Resonant atoms and molecules on the honeycomb lattice at filling 1

Each site of the infinite honeycomb lattice holds any number of atoms a and molecules b, with n = n_a + 2n_b. A site has 3 neighbours.
H = −Σ_⟨ij⟩ K_ij + Σ u_i, with K_ij = a_i†a_j + ½b_i†b_j + h.c. and u = 15n(n − 1) − 15n_b − (15/2)(b†a² + h.c.).
Bound e, the lowest energy per site at mean density ⟨n⟩ = 1.

Bounds and percentage ranges are rounded outwards (lower ends down, upper ends up), and the tail's coefficients down. Gaps and other percentages come from the printed numbers.

Anderson's bound writes H as a sum of overlapping cluster Hamiltonians h, each at least its lowest level. A chemical potential handles the density: replacing u by v = u − 2n shifts e by −2. Each h conserves N = Σ n, so small N can be diagonalized (levels at or near the minimum are rounded down, to certified floors). For the tail of large N, h is bounded by a sum of one-site floors, since ±K_ij ≤ n_i + n_j, and b†a² + h.c. ≤ 4n_b + ¼n_a(n_a − 1) gives u ≥ −(285/8)n + (105/8)n².
A bond has h = −K₁₂ + (1/3)(v₁ + v₂). On |b, 0⟩, |a, a⟩, |a², 0⟩ (symmetrized) it is [19/6, 0, −(5/2)√2; 0, −4/3, −2; −(5/2)√2, −2, 26/3]. For N = 0…6 the lowest levels are 0, −1.667, −1.8334, 0.525, 3.568, 19.192, 36.873. For whole n the floor is 4.375n² − (325/24)n ≥ 20n − 385/6 on each end, so h ≥ 20N − 385/3, which is at least 11.6666 from N = 7 on. So e ≥ 2 + 3/2 × (−1.8334) ≥ −0.751.

For the star of bonds around a site, let h be 0.7u − 3.76n at the centre, plus the mean of 0.3u − 0.4n − 1.5K over its 3 neighbours. For N = 0…7 the lowest levels are 0, −3.956, −4.358, −4.57, −4.5785, −3.806, −2.919, −1.934, and none is below 0.942 from there to N = 14. For whole n the floor is 9.1875n² − 30.1975n ≥ 8n − 39.645 on the centre and 1.3125n² − 4.1959n ≥ 8n − 28.167 on each of 3 tips, so h ≥ 8N − 124.146, which is at least −4.146 from N = 15 on. The stars add up to H with u replaced by u − 4.16n, so e ≥ 4.16 − 4.5785 ≥ −0.419.

Trial states bound e from above. The best Gutzwiller product of one-site states that was found has probabilities P(0), P(1), … ≈ 0.005, 0.990, 0.005, <0.001, … with |⟨a⟩| = 0.13 and |⟨b⟩| < 0.01. From its unrounded amplitudes, on-site energy 0.05394 and hopping −0.05442 give e ≤ −0.0004. Products of clusters of 2 sites, holding 1/3 of the bonds, give −0.088. Those of 4 sites, holding 1/2 of the bonds, give −0.133. A pair gas starts from n = 1 everywhere, each site in its lowest state, with energy 0. Exciting a bond to the normalized first-order correction to its two sites costs Δ = 15, with matrix element τ = 1.633. Let ψ be the square root of a distribution that excites disjoint bonds with weight y² each, y = 0.1. As ψ ≥ 0 and no off-diagonal element of H is positive, other hops can be dropped, and a bond that is excited with probability w adds at most w(Δ − 2τ/y). The monomer–dimer recursion gives w ≥ 0.009527. With 3/2 bonds per site that adds at most −0.252, so e ≤ −0.252.

In the table, a cluster's bonds first have equal weights within a class, each with its share of its ends. Then each u, n and bond gets its own weight. The chemical potential is optimized for every entry. Sectors up to the listed N are certified one by one, on symmetric states, which hold the lowest level by Perron–Frobenius. Gaps from the reweighted bounds to −0.252 are relative to T = 0.467, the size of the retained hopping energy in the pair gas.
clusters | sites | N ≤ | states in the largest sector | e ≥ (equal) | e ≥ (reweighted) | gap | seconds
bonds | 2 | 18 | 195 | −0.751 | −0.751 | 107% | 0.2
pairs of adjacent bonds | 3 | 11 | 458 | −0.545 | −0.534 | 60% | 0.5
stars | 4 | 14 | 2828 | −0.439 | −0.419 | 36% | 1

Once averaged over the lattice's symmetries, a state has the same ⟨n⟩, ⟨u⟩ and ⟨K⟩ throughout each class, and reweighting exploits that. The optimum of the equally weighted stars has these uncertified averages:
part | averages | its best share of the class's u or K
α: 1 site of degree 3 | ⟨n⟩ = 1.00, ⟨u⟩ = 0.55 | 0.70
β: 3 sites of degree 1 | ⟨n⟩ = 1.00, ⟨u⟩ = 0.35 | 0.30
3 bonds α–β | ⟨K⟩ = 0.59 | 1.00
After reweighting, ⟨u⟩ = 0.45 on sites and ⟨K⟩ = 0.58 on bonds. Leaving the weights of n or of u unoptimized gives −0.426 or −0.439. With all weights free, also making equivalent sites agree on every P(n) up to n = 4 gives −0.397. At the reweighted optimum (−0.419) the 4-site cluster has N = 4. Thus −0.397 ≤ e ≤ −0.252, and the Gutzwiller bound is too high by 53% to 85% of T.

With the hopping scaled by s, using reweighted stars:
s | e ≥ | Gutzwiller e ≤
1/4 | −0.025 | 0.000
1/2 | −0.100 | 0.000
3/4 | −0.230 | 0.000
5/4 | −0.665 | −0.091
3/2 | −0.966 | −0.290
2 | −1.706 | −0.878
As e is concave in s, the true hopping energy at s = 1 is at least (−0.966 + 0.252)/0.5 = −1.428 and at most (−0.252 + 0.1)/0.5 = −0.304.